The Neumann gap of a polyomino of 25 squares

· · · A B C · · ·
· · D E F G H I ·
· J K L M N O P Q
· R S · T U V · ·
W X · · · · Y · ·

With ∂ψ/∂n = 0 on the boundary of these 25 unit squares, the continuum −∇² has λ₁ = 0. Bound λ₂. How good are the upper bounds from its area and moments?

Bounds are rounded outwards (lower ones down, upper ones up). Widths and ratios come from the printed bounds.

Let m be the mean of ψ on a square. Over adjacent pairs, Σ(m − m′)² ≤ ∫|∇ψ|², and the variance within the squares is at most ∫|∇ψ|²/π². Adding the variances between and within them gives 1/λ₂ ≤ 1/a + 1/π², where a is the gap of the squares' graph Laplacian.

Dropping AE, CG, DK, EL, GN, HO, IP, RS, TU and UV leaves a tree. Join every pair of squares by its path. By Cauchy–Schwarz, 25/a is at most the largest total length of the paths through one link.

link | smaller side | sizes | each side's summed distances to it | total length
FM | ABCDEFGHI | 9, 16 | 14, 44 | 9×16 + 16×14 + 9×44 = 764
LM | JKLRSWX | 7, 18 | 17, 43 | 7×18 + 18×17 + 7×43 = 733
KL | JKRSWX | 6, 19 | 11, 61 | 6×19 + 19×11 + 6×61 = 689
MN | NOPQUVY | 7, 18 | 12, 48 | 7×18 + 18×12 + 7×48 = 678
NO | OPQVY | 5, 20 | 6, 67 | 5×20 + 20×6 + 5×67 = 555
JK | JRWX | 4, 21 | 6, 81 | 4×21 + 21×6 + 4×81 = 534
JR | RWX | 3, 22 | 3, 102 | 3×22 + 22×3 + 3×102 = 438
FG | GHI | 3, 22 | 3, 68 | 3×22 + 22×3 + 3×68 = 336
BF | ABC | 3, 22 | 2, 69 | 3×22 + 22×2 + 3×69 = 317
RX | WX | 2, 23 | 1, 124 | 2×23 + 23×1 + 2×124 = 317
GH | HI | 2, 23 | 1, 90 | 2×23 + 23×1 + 2×90 = 249
OP | PQ | 2, 23 | 1, 90 | 2×23 + 23×1 + 2×90 = 249
OV | VY | 2, 23 | 1, 90 | 2×23 + 23×1 + 2×90 = 249
EF | DE | 2, 23 | 1, 71 | 2×23 + 23×1 + 2×71 = 211
WX | W | 1, 24 | 0, 147 | 24 + 147 = 171
HI | I | 1, 24 | 0, 113 | 24 + 113 = 137
PQ | Q | 1, 24 | 0, 113 | 24 + 113 = 137
VY | Y | 1, 24 | 0, 113 | 24 + 113 = 137
DE | D | 1, 24 | 0, 94 | 24 + 94 = 118
AB | A | 1, 24 | 0, 92 | 24 + 92 = 116
BC | C | 1, 24 | 0, 92 | 24 + 92 = 116
KS | S | 1, 24 | 0, 90 | 24 + 90 = 114
NU | U | 1, 24 | 0, 77 | 24 + 77 = 101
MT | T | 1, 24 | 0, 66 | 24 + 66 = 90

So a ≥ 25/764 and λ₂ ≥ 0.0326. The full Laplacian has the diagonal (2, 3, 2, 2, 4, 4, 4, 3, 2, 2, 4, 3, 4, 4, 4, 3, 1, 3, 2, 2, 3, 3, 1, 2, 1). With 0.103 taken off it, the pivots are 1.90, 2.37, 1.48, 1.90, 2.69, 2.74, 2.54, 2.50, 1.50, 1.90, 2.71, 1.81, 2.47, 2.66, 2.75, 1.56, 0.254, 2.19, 0.450, 0.849, −1.39, 7.79, 0.897, 0.171, 0.022. Only U's is negative, so a > 0.103 and λ₂ ≥ 0.101. From above, try a bilinear ψ with these corner values:

  ·   ·   ·   1   0  −3  −5   ·   ·   ·
  ·   ·   7   4   0  −4  −7 −11 −12   ·
  ·  15  11   6   1  −4  −8 −11 −13 −14
  ·  16  15  10  −1  −6  −9 −11 −13 −14
 23  21  18  15  −5  −6 −10 −11   ·   ·
 23  22  21   ·   ·   · −11 −11   ·   ·

Summed from A to Y, ∫|∇ψ|² = (60 + 76 + 52 + 154 + 136 + 124 + 76 + 76 + 16 + 84 + 246 + 426 + 174 + 88 + 40 + 24 + 6 + 124 + 196 + 94 + 76 + 16 + 16 + 52 + 4)/6 = 406, ∫ψ² = (84 + 148 + 838 + 1840 + 340 + 172 + 1228 + 3118 + 4978 + 7350 + 4092 + 780 + 312 + 1684 + 3442 + 5196 + 6564 + 11086 + 7666 + 772 + 2200 + 3790 + 17830 + 15154 + 4162)/36 = 17471/6 and ∫ψ = 7/4. Without its mean, ψ gives λ₂ ≤ 0.140. On triangles of diameter h, Crouzeix–Raviart elements with Liu's correction, and conforming linear ones, give these lower and upper bounds:

h | edges | lower | upper | width/upper | time
1 | 166 | 0.113 | 0.140 | 19% | 10 ms
1/2 | 632 | 0.119 | 0.131 | 9.2% | 20 ms
1/4 | 2464 | 0.1228 | 0.1270 | 3.3% | 50 ms
1/8 | 9728 | 0.1240 | 0.1257 | 1.4% | 0.4 s (also bounding λ₃ to λ₆)

From the picture's lower left corner, the centroid is (9/2, 127/50), the variances of x and y are 1369/300 and 11113/7500, and their covariance is 3/5. So 4x + y, less its mean, gives λ₂ ≤ 0.215, which is 1.7 times the table's 0.1257. The disc of equal area (Szegő–Weinberger) gives 1.8412²π/25 ≤ 0.427, or 3.4 times.